A one-dimensional mixture of one Bose gas and two Fermi gases with contact repulsion

Spinless particles fill an infinite line, with ħ = 1, total density 1 and pair potentials λc δ(x − x′). We bound the ground-state energy per particle, E, at λ = 0.05, 0.2, 0.5 and 2.

Species | Density | Mass | c with A | c with B | c with C
A (boson) | 0.8 | 1 | 5 | 7 | 2
B (fermion) | 0.1 | 1 | 7 | – | 1
C (fermion) | 0.1 | 1 | 2 | 1 | –

Bounds on E and e(γ) are rounded outwards (lower ones down, upper ones up). Gaps come from the printed numbers.

A Lieb–Liniger gas of density n, inverse mass μ and coupling g has the energy density μn³e(γ)/2, with γ = g/(μn). Here e rises from γ at weak coupling to π²/3, and is enclosed from its integral equation, at the unrounded γ. The lowest state of any symmetry is bosonic, so this is a lower bound for any set of species that share μ and g. Split H into such pieces, where the μ's of those that hold a species add to at most its 1/mass, and the g's of those that hold a pair to at most its λc. The pieces' energies add to a lower bound. Like fermions never meet, so their coupling counts as ∞.

λ | Piece | n | μ | g | γ | e(γ) ≥ | Energy
0.05 | ABC | 1 | 0.2 | 0.05 | 0.250 | 0.2009 | 0.02009
0.05 | AB | 0.9 | 0.6 | 0.15 | 0.278 | 0.2206 | 0.04825
0.05 | AC | 0.9 | 0.2 | 0.05 | 0.278 | 0.2206 | 0.01608
0.05 | B | 0.1 | 0.2 | ∞ | ∞ | 3.289 | 0.00033
0.05 | C | 0.1 | 0.6 | ∞ | ∞ | 3.289 | 0.00099
So E ≥ 0.0857. Unused coupling: AB 0.15.
0.2 | ABC | 1 | 0.22 | 0.2 | 0.909 | 0.5938 | 0.0653
0.2 | AB | 0.9 | 0.775 | 0.8 | 1.15 | 0.7090 | 0.2003
0.2 | B | 0.1 | 0.005 | ∞ | ∞ | 3.289 | 8×10⁻⁶
0.2 | C | 0.1 | 0.78 | ∞ | ∞ | 3.289 | 0.0013
So E ≥ 0.266. Unused coupling: AB 0.4, AC 0.2.
0.5 | ABC | 1 | 0.22 | 0.5 | 2.27 | 1.141 | 0.1255
0.5 | AB | 0.9 | 0.778 | 2 | 2.86 | 1.313 | 0.3723
0.5 | B | 0.1 | 0.002 | ∞ | ∞ | 3.289 | 3×10⁻⁶
0.5 | C | 0.1 | 0.78 | ∞ | ∞ | 3.289 | 0.0013
So E ≥ 0.499. Unused coupling: AB 1, AC 0.5.
2 | ABC | 1 | 0.27 | 2 | 7.41 | 2.086 | 0.2816
2 | AB | 0.9 | 0.73 | 8 | 12.2 | 2.444 | 0.6503
2 | C | 0.1 | 0.73 | ∞ | ∞ | 3.289 | 0.0012
So E ≥ 0.933. Unused coupling: AB 4, AC 2.

From above, a group of species shares one Lieb–Liniger wavefunction, with μ averaged over its particles and g over its pairs. Groups that overlap are independent, and add the mean field λc n n′ for each two of their species. Separate domains divide the line; n is then the density inside one, and its energy is weighted by its share.

λ | Group | Domain (share) | n | μ | g | γ | e(γ) ≤ | Energy
0.05 | A | 1 (1) | 0.8 | 1 | 0.25 | 0.313 | 0.2447 | 0.06264
0.05 | B | 1 (1) | 0.1 | 1 | ∞ | ∞ | 3.290 | 0.00165
0.05 | C | 1 (1) | 0.1 | 1 | ∞ | ∞ | 3.290 | 0.00165
Mean field adds 0.03650, so E ≤ 0.1025.
0.2 | A | 1 (0.75) | 16/15 | 1 | 1 | 0.938 | 0.6082 | 0.2768
0.2 | B | 2 (0.25) | 0.4 | 1 | ∞ | ∞ | 3.290 | 0.0263
0.2 | C | 2 (0.25) | 0.4 | 1 | ∞ | ∞ | 3.290 | 0.0263
Mean field adds 0.0080, so E ≤ 0.338.
0.5 | A | 1 (0.79) | 80/79 | 1 | 2.5 | 2.47 | 1.203 | 0.4935
0.5 | B | 2 (0.21) | 10/21 | 1 | ∞ | ∞ | 3.290 | 0.0373
0.5 | C | 2 (0.21) | 10/21 | 1 | ∞ | ∞ | 3.290 | 0.0373
Mean field adds 0.0238, so E ≤ 0.592.
2 | A | 1 (0.82) | 40/41 | 1 | 10 | 10.3 | 2.329 | 0.8867
2 | B | 2 (0.18) | 5/9 | 1 | ∞ | ∞ | 3.290 | 0.0508
2 | C | 2 (0.18) | 5/9 | 1 | ∞ | ∞ | 3.290 | 0.0508
Mean field adds 0.1111, so E ≤ 1.100.

Method | λ = 0.05 | λ = 0.2 | λ = 0.5 | λ = 2
E ≥, pieces of one species (0.03 s per λ) | 0.0659 | 0.196 | 0.357 | 0.633
E ≥, pieces of up to two species (0.05 s) | 0.0822 | 0.254 | 0.473 | 0.872
E ≥, pieces of up to three species (0.1 s) | 0.0857 | 0.266 | 0.499 | 0.933
E ≤, all independent | 0.1025 | 0.343 | 0.723 | 2.094
E ≤, one group | 1.6450 | 1.645 | 1.645 | 1.645
E ≤, all apart | 0.1862 | 0.438 | 0.728 | 1.237
E ≤, best grouping | 0.1025 | 0.338 | 0.592 | 1.100
best gap/upper bound | 16% | 21% | 16% | 15%